Hydrogen in a spherical cavity with a harmonic potential: local-energy bounds

In atomic units, H = −½∇² − 1/r + 2r² acts in the 3D continuum region r < 1.5, with ψ = 0 at r = 1.5. Bound E, the lowest level with ℓ = 1, from both sides. Levels are counted within that sector.

Bounds, including intermediate ones, are rounded outwards (lower ones down, upper ones up). Gaps and shortfalls come from the printed numbers.

The term 2r² is at least 0. Removing the wall at r = 1.5 lowers every level, to the Coulomb level n = 1 + 1 = 2, so E ≥ −1²/(2·2²) = −0.1250. A share 0.17 of the kinetic energy holds −1/r above its level n = 2, −0.125/0.17. The other 0.83 sees the empty cavity, whose lowest level exceeds 4.486, so E ≥ 0.83·4.486 − 0.125/0.17 ≥ 2.988. The tangent 1/r ≤ (11/32)/r² + 8/11 turns the empty cavity's Bessel order 3/2 into 5/4. That function's first positive zero exceeds 4.165, so E ≥ 4.165²/4.5 − 8/11 ≥ 3.127.

Put r = 1.5x and write the radial function as r f(x). On 0 < x < 1,
  Hf = [−4x f″ − 16f′ − (12 − 81x³)f]/(18x).
The boundary condition is f(1) = 0. If f > 0 inside, E lies between the extremes of the local energy e = Hf/f (Barta). For e to stay finite, f needs f′(0) = −(3/4)f(0) (the cusp) and f″(1) = −4f′(1).

For f = a₀ + a₁x + a₂x² + a₃x³ that means 3a₀ + 4a₁ = 0, a₀ + a₁ + a₂ + a₃ = 0 and 2a₁ + 5a₂ + 9a₃ = 0, so f = 16 − 12x − 15x² + 11x³ = (1 − x)(16 + 4x − 11x²). Then e = (248 + 44x + 432x² + 108x³ − 297x⁴)/(96 + 24x − 66x²), which is least near x = 0.01 and greatest at x = 1, so 2.58 ≤ E ≤ 535/54.

Degree 4 allows:
  f = (1 − x)(8 + 2x − 13x² + 6x³) = 8 − 6x − 15x² + 19x³ − 6x⁴,
  f′ = −6 − 30x + 57x² − 24x³,
  f″ = −30 + 114x − 72x²,
  18x·Hf = 672x − 1188x² + 1092x³ − 414x⁴ − 1215x⁵ + 1539x⁶ − 486x⁷,
  e = (224 − 172x + 192x² + 54x³ − 351x⁴ + 162x⁵)/(48 + 12x − 78x² + 36x³).
Expand both polynomials in x^j(1 − x)^(5 − j):
j | numerator | denominator | ratio
0 | 224 | 48 | 4.67
1 | 948 | 252 | 3.76
2 | 1744 | 450 | 3.88
3 | 1838 | 354 | 5.19
4 | 765 | 126 | 6.07
5 | 109 | 18 | 6.06
The denominators are positive, so f has no other zero and e is a weighted mean of the ratios. Rows 1 and 4, rounded outwards, prove 3.76 ≤ E ≤ 6.08.

Degree 9 does better:
  f = (1 − x)(84 + 21x − 140x² − 38x³ + 124x⁴ + 90x⁵ − 211x⁶ + 117x⁷ − 22x⁸) = 84 − 63x − 161x² + 102x³ + 162x⁴ − 34x⁵ − 301x⁶ + 328x⁷ − 139x⁸ + 22x⁹,
  f′ = −63 − 322x + 306x² + 648x³ − 170x⁴ − 1806x⁵ + 2296x⁶ − 1112x⁷ + 198x⁸,
  f″ = −322 + 612x + 1944x² − 680x³ − 9030x⁴ + 13776x⁵ − 7784x⁶ + 1584x⁷,
  18x·Hf = 7196x − 5412x² − 12564x³ − 1607x⁴ + 52383x⁵ − 79966x⁶ + 58114x⁷ − 10590x⁸ − 24645x⁹ + 26568x¹⁰ − 11259x¹¹ + 1782x¹²,
  e = (7196 + 1784x − 10780x² − 12387x³ + 39996x⁴ − 39970x⁵ + 18144x⁶ + 7554x⁷ − 17091x⁸ + 9477x⁹ − 1782x¹⁰)/(1512 + 378x − 2520x² − 684x³ + 2232x⁴ + 1620x⁵ − 3798x⁶ + 2106x⁷ − 396x⁸).
Expand both polynomials in x^j(1 − x)^(10 − j):
j | numerator | denominator | ratio
0 | 7196 | 1512 | 4.7593
1 | 73744 | 15498 | 4.7583
2 | 329096 | 68922 | 4.7749
3 | 829117 | 174204 | 4.7595
4 | 1312463 | 276156 | 4.7526
5 | 1374375 | 288180 | 4.7692
6 | 966033 | 202590 | 4.7684
7 | 456501 | 95886 | 4.7609
8 | 140752 | 29538 | 4.7651
9 | 25726 | 5400 | 4.7641
10 | 2141 | 450 | 4.7578
Rows 4 and 2, rounded outwards, prove 4.7526 ≤ E ≤ 4.7750. Subdivision sharpens that to 4.7577 ≤ E ≤ 4.7644, with e least at x = 1.

The next level in the sector is Δ ≈ 8.49 higher. Polynomials fitted to flatten e about a numerical solution's energy, checked exactly, give:
degree | lower | upper | gap/Δ | seconds
5 | 4.41 | 5.17 | 0.090 | 0.009
7 | 4.741 | 4.786 | 0.0053 | 0.01
9 | 4.7627 | 4.7641 | 1.6e-4 | 0.01
11 | 4.763403 | 4.763425 | 2.6e-6 | 0.02
14 | 4.76341422 | 4.76341454 | 3.8e-8 | 0.03

At E ≈ 4.763 the eigenfunction's series begins 1 − 0.75x − 1.92x² + 1.21x³ + 2.06x⁴ − 1.18x⁵, and f/84 begins 1 − 0.75x − 1.92x² + 1.21x³ + 1.93x⁴ − 0.405x⁵. The printed f of degree 9 has ⟨r⟩ ≈ 0.8192, against 0.8192 for the eigenfunction (both uncertified). Its bounds are 7.9e-4 Δ apart, while its mean energy is only 3.7e-9 Δ above E (from unrounded values). The comparison bounds fall short of the best upper bound by 0.58 Δ (free atom), 0.21 Δ (shared kinetic energy) and 0.19 Δ (inverse-square tangent).

The sector's lowest level of H + g/r is concave in g, with slope ⟨1/r⟩. Local-energy bounds put it above 4.89939 at g = 0.1, above 4.62684 at g = −0.1 and below 4.76342 at g = 0. The two chords give 1.3597 ≤ ⟨1/r⟩ ≤ 1.3658.